A donor in an oblate valley and a magnetic field

The masses along x, y and z are 1, 1 and 0.5. In effective atomic units H = ½(p_x + A_x)² + ½(p_y + A_y)² + p_z² − 1/r, with A = 0.1(−y, x, 0) for a field B = 0.2. Enclose E, the lowest level with L_z = m = 0 and even parity under z → −z, in the 3D continuum.

Bounds are rounded outwards (lower ones down, upper ones up). Gaps and percentages come from the printed numbers.

Without the attraction the spectrum starts at E₀ = 0.1, the lowest Landau level.

Lowering every inverse mass to 1 and dropping the harmonic term leaves a Coulomb level with n = 1, so E ≥ −1/(2·1·1²) ≥ −0.5000. From above, the trial function e^(−λr) with nℓ = 1s has ⟨H⟩ = (2/3)λ² − λ + 0.01/λ², and λ = 0.78 gives E ≤ −0.3579.

To prove E ≥ ε, show that H − ε has no negative eigenvalue. For a share t of the kinetic energy, write H − ε = [t(p² + λ²)/2 − 1/r] + W. The bracket is diagonal in the Sturmians, which are Coulomb functions with the common exponent λ and ⟨1/r⟩ = 1. Its entries are tλn − 1, with n = radial nodes + ℓ + 1, so only the first few are negative. W is a sum of squares ‖Xψ‖². Projecting each Xψ on a few Sturmians can only lower it, and leaves a finite matrix (Bazley–Fox).

Take t = 1, λ = 0.89 and ε = −0.3961, so that W = 0.005(x² + y²) + 0.5p_z² + 0.00005. Drop the last term, which is positive. Let c₁ to c₈ be ψ's coefficients on (nℓ) = 1s, 2s, 3s, 3d, 4s, 4d, 5s, 5d. The bracket is nonnegative on all others, and on these it gives
  −0.11c₁² + 0.78c₂² + 1.67c₃² + 1.67c₄² + 2.56c₅² + 2.56c₆² + 3.45c₇² + 3.45c₈².
Projected on n ≤ 3, the term in x² + y² adds
  0.01419(c₁ − (3√2/2)c₂ + √3 c₃ − (√6/2)c₄ − (1/2)c₅ + (1/2)c₆)²
  + 0.03546(c₂ − √6 c₃ + (2√3/5)c₄ + (3√2/2)c₅ − (9√2/10)c₆ − (√10/5)c₇ + (√7/5)c₈)².
The term in p_z² adds
  0.1335(c₁ + (√2/3)c₂ − (√3/3)c₃ − (2√6/3)c₄ − (1/3)c₅ − (2/3)c₆)²
  + 0.1483(c₂ − (√2/2)c₅ − √2 c₆)².
The sum has the diagonal 0.0377, 1.06, 1.97, 2.06, 2.81, 2.98, 3.46, 3.46. Eliminating c₈ down to c₁ gives the pivots 3.46, 3.46, 2.98, 2.81, 2.05, 1.95, 1.01, 0.0074. With no negative pivots, E ≥ −0.3961.

Now every square is projected on n ≤ N + 1 and ℓ ≤ max ℓ + 1. The upper bound is Rayleigh–Ritz's on n ≤ N, with its own λ, and both are checked in interval arithmetic.
N | max ℓ | functions | λ | t | lower | upper | gap/binding | seconds, given λ
1 | 0 | 1 | 0.9 | 0.992 | −0.402 | −0.357 | 0.094 | 0.06
2 | 1 | 2 | 0.9 | 0.97 | −0.392 | −0.358 | 0.071 | 0.06
3 | 2 | 4 | 0.85 | 0.99997 | −0.3841 | −0.3768 | 0.015 | 0.08
5 | 4 | 9 | 0.85 | 0.99997 | −0.3802 | −0.37795 | 0.0047 | 0.06
7 | 6 | 16 | 0.85 | 0.99997 | −0.37910 | −0.378138 | 0.0020 | 0.06
10 | 9 | 30 | 0.85 | 0.99997 | −0.37857 | −0.378164 | 8.5e-4 | 0.07
14 | 13 | 56 | 0.85 | 0.99997 | −0.37834 | −0.378179 | 3.4e-4 | 0.1
20 | 17 | 108 | 0.85 | 0.99997 | −0.378242 | −0.3781813 | 1.3e-4 | 0.1
28 | 21 | 198 | 0.85 | 0.99997 | −0.378206 | −0.3781817 | 5.1e-5 | 0.1
40 | 27 | 378 | 0.85 | 0.99997 | −0.3781904 | −0.3781818 | 1.8e-5 | 0.4
55 | 35 | 684 | 0.85 | 0.99997 | −0.3781853 | −0.3781818 | 7.3e-6 | 1
The binding energy obeys 0.4781818 ≤ E₀ − E ≤ 0.4781853, and relative gaps use its lower end. The earlier lower bounds fall short of the best upper one by 25% (heaviest mass) and 3.7% (the worked projection).

At N = 28 and ε = −0.378206, W = 0.000015|p_x − ip_y − 0.1i(x − iy)|² + 0.00499985(x² + y²) + 0.500015p_z² + 0.0169698375. Without the term in |p_x − ip_y − 0.1i(x − iy)|², the bound is −0.378211; without x² + y², the bound is −0.391; without p_z², the bound is −0.50.

Keeping only the lowest angular momenta, at N = 28 and the same λ, with t searched afresh:
max ℓ | its weight in ψ at N = 55 (uncertified) | lower | upper
0 | 0.9778 | −0.3828 | −0.358
2 | 0.0217 | −0.37833 | −0.37758
4 | 4.6e-4 | −0.378209 | −0.378164
6 | 1.1e-5 | −0.378206 | −0.3781811
8 | 3.2e-7 | −0.378206 | −0.3781817

The best Ritz function's moments (uncertified), with the first trial's in brackets, are ⟨1/r⟩ ≈ 0.804 (0.780), ⟨x² + y²⟩ ≈ 2.40 (3.29), ⟨z²⟩ ≈ 2.19 (1.64), ⟨p_x² + p_y²⟩ ≈ 0.523 (0.406) and ⟨p_z²⟩ ≈ 0.153 (0.203).

Other levels, bounded the same way:
sector | level | lower | upper | level − E ≥ | ≤
m = 0, odd in z | 1 | −0.02714 | −0.02713 | 0.35104 | 0.35106
m = −1, even in z | 1 | −0.12425 | −0.12423 | 0.25393 | 0.25396
m = −1, odd in z | 1 | 0.00125 | 0.00127 | 0.37943 | 0.37946

The sector's lowest level of H + gp_z² is concave in g, and its slope is the mean ⟨p_z²⟩. So the chords between lower bounds at ±g and E ≤ −0.3781818 enclose that mean.
g | lower at g | lower at −g | mean ≥ | ≤
0.3 | −0.3390979 | −0.4343899 | 0.130 | 0.188
0.03 | −0.3736833 | −0.3828500 | 0.1499 | 0.1557
0.003 | −0.3777279 | −0.3786443 | 0.1513 | 0.1542